Two-dimensional H₂⁺ at a bond length of 0.3: finding a lower bound with a short, complete proof

An electron moves in the xz plane around two fixed nuclei on the z axis: A, of charge 1, at z = −0.15, and B, of charge 1, at z = 0.15. Its distances are a from A and b from B. E is the ground-state energy. In atomic units, without the constant Coulomb energy between A and B,
  H = −∇²/2 + V, with V = −1/a − 1/b.
A large variational calculation gives E ≈ −5.79066 (computed), and the continuum starts at 0. The task is to prove a lower bound without a basis set.

Use the elliptic coordinates λ = 10(a + b)/3 and μ = 10(a − b)/3, and let p = λ² − μ², so that λ ≥ 1, −1 ≤ μ ≤ 1 and V = −40λ/(3p). The lowest state is unique and has no nodes, so it is a function of λ and μ that is even in μ. With Δ = ∇²,
  |∇λ|² = 400(λ² − 1)/(9p), |∇μ|² = 400(1 − μ²)/(9p), ∇λ·∇μ = 0, Δλ = 400λ/(9p), Δμ = −400μ/(9p).

The local energy of φ = exp(−S) is
  W = Hφ/φ = V + ΔS/2 − |∇S|²/2.
For any state ψ of this form, integration by parts gives ⟨ψ|H − W|ψ⟩ = ∫|∇ψ − ψ∇φ/φ|²/2 ≥ 0, so E ≥ inf W (Barta's inequality). Here S must be finite inside the region. It may have cusps, but no kink across a line, which would add a delta function to W. To be checked by hand, the proof must be short, so allow at most 20 terms in the numerator of W minus a constant, as one fraction in λ and μ. Limits are for ε → 0⁺. Proved bounds are rounded outwards.

A beam search adds simple terms to S one at a time, within that limit, with constants sized from the variational calculation. At each step it keeps up to three forms of S, judged by their gap to the computed E and the length of the numerator, and in all it tries about 120. The steps below retrace the start of the winning form, and show in hindsight that all but the last fall short of the final bound. Each new term is compared with others that are picked afterwards, from those that do clearly worse, or from the best few of those that are too long for the search.

Start with S = αλ, for which
  W = −200α²(λ² − 1)/(9p) + 40(5α − 3)λ/(9p).
A search over simple configurations finds a few that bound inf W from above.
  At λ = 1 + ε, μ = 1 (at B), εW tends to C₁ = 100α/9 − 20/3, which must not be negative.
  At λ = 2, μ = 1 (on the axis, 0.15 from B), W is W₁ = −200α²/9 + 400α/27 − 80/9.
So inf W ≤ W₁ + C₁ = −200α²/9 + 700α/27 − 140/9 = −1295/162 − 25(12α − 7)²/162. Whatever the coefficients, that is at most −7.9.

Some candidates for a term βf, with all the coefficients optimized (computed):
  f | terms in the numerator | best β | inf W
  ln(1 + μ²) | 10 | −0.097 | −6.45
  μ² | 5 | −0.067 | −5.99
  μ²/(1 + μ²) | 16 | −0.13 | −6.96
The winning form has f = μ², for which Δf = 800(1 − 2μ²)/(9p), so that S = αλ + βμ² and
  W = 400β(1 − μ²)/(9p) − 200α²(λ² − 1)/(9p) + 40(5α − 3)λ/(9p) − 400βμ²/(9p) − 800β²μ²(1 − μ²)/(9p).
A search over simple configurations finds a few that bound inf W from above.
  At λ = 1.5, μ = 2/3 (0.13 from B), W is W₁ = −200α²/13 − 12800β²/1053 + 240α/13 + 320β/117 − 144/13.
  At λ = 2, μ = 1 (on the axis, 0.15 from B), W is W₂ = −200α²/9 + 400α/27 − 400β/27 − 80/9.
So inf W ≤ 3W₁/4 + W₂/4 = −2000α²/117 − 3200β²/351 + 6160α/351 − 580β/351 − 1232/117, which is concave. Whatever the coefficients, that is at most −5.95.

Some candidates for a term γf, with all the coefficients optimized (computed):
  f | terms in the numerator | best γ | inf W
  ln(20 + λ² − μ²) | 19 | 0.14 | −5.843
  λμ² | 9 | no gain (meaning under about 1% of what is left to gain)
  μ⁴/λ² | 14 | 0.0030 | −5.962
  ln(1 + λ) | 8 | −0.071 | −5.819
  λ² | 7 | no gain
  μ²/λ | 12 | 0.0090 | −5.958
The winning form has f = ln(1 + λ), for which Δf = (400λ/(1 + λ) − 400(λ² − 1)/(1 + λ)²)/(9p), so that S = αλ + βμ² + γ ln(1 + λ).
The winning form has two more terms, μ⁶ and ln(λ), which raise inf W to about −5.7997 (computed). But no short proof is found beyond this step, so stop here.
This step's optimum has α ≈ 0.509, β ≈ −0.0652 and γ ≈ −0.0713. To leave room to round the coefficients, aim for E ≥ −5.82. No short proof of that is found, so settle for E ≥ −5.83.

Round the coefficients to fractions one at a time, optimizing the rest again. Repeat with larger denominators, and keep the shortest proof found. With S = 0.51λ − 0.065μ² − 0.0725 ln(1 + λ),
  p(V + 5.83) = 583λ²/100 − 40λ/3 − 583μ²/100
  pΔS/2 = 34λ/3 − 29λ/(18(1 + λ)) + 29(λ² − 1)/(18(1 + λ)²) + 52μ²/9 − 26/9
  p|∇S|²/2 = 200(51/100 − 29/(400(1 + λ)))²(λ² − 1)/9 + 169μ²(1 − μ²)/450
The variables separate, as p(W + 5.83) = F + G with
  F = −2λ + 583λ²/100 − 29λ/(18(1 + λ)) + 29(λ² − 1)/(18(1 + λ)²) − 200(51/100 − 29/(400(1 + λ)))²(λ² − 1)/9
  G = −26/9 − 77μ²/180 + 169μ⁴/450
Numerically, F is lowest near λ = 1.00, at 3.024, and G near μ = 0.75, at −3.011. As p > 0, it is enough to prove F ≥ 3.02 and G ≥ −3.02.
Clearing the denominators of F,
  N = 7200(1 + λ)(F − 3.02) = −2719 + 4631λ − 2208λ² + 360λ³
Put λ = 1 + v, with v ≥ 0. Then
  N = 64 + 1295v − 1128v² + 360v³
Rounding each coefficient down gives N ≥ 8Q, where
  Q = 8 + 150v − 150v² + 45v³
    Its terms come closest to cancelling near v = 1.9, so try simple squares, including some that are small there, and choose among them by linear programming:
    = 75v(2 − v)²/2 + 8 + 15v³/2
Clearing the denominators of G,
  M = 900(3.02 + G) = 118 − 385μ² + 338μ⁴
Using the symmetry, take 0 ≤ μ ≤ 1. Then
  M = 118 − 385μ² + 338μ⁴
    Its terms come closest to cancelling near μ² = 0.59, so try simple squares, including some that are small there, and choose among them by linear programming:
    = 13(3 − 5μ²)² + 1 + 5μ² + 13μ⁴
In the final forms, every term is a product of squares and of factors that are nonnegative in the allowed ranges, so W ≥ −5.83 everywhere, and E ≥ −5.83.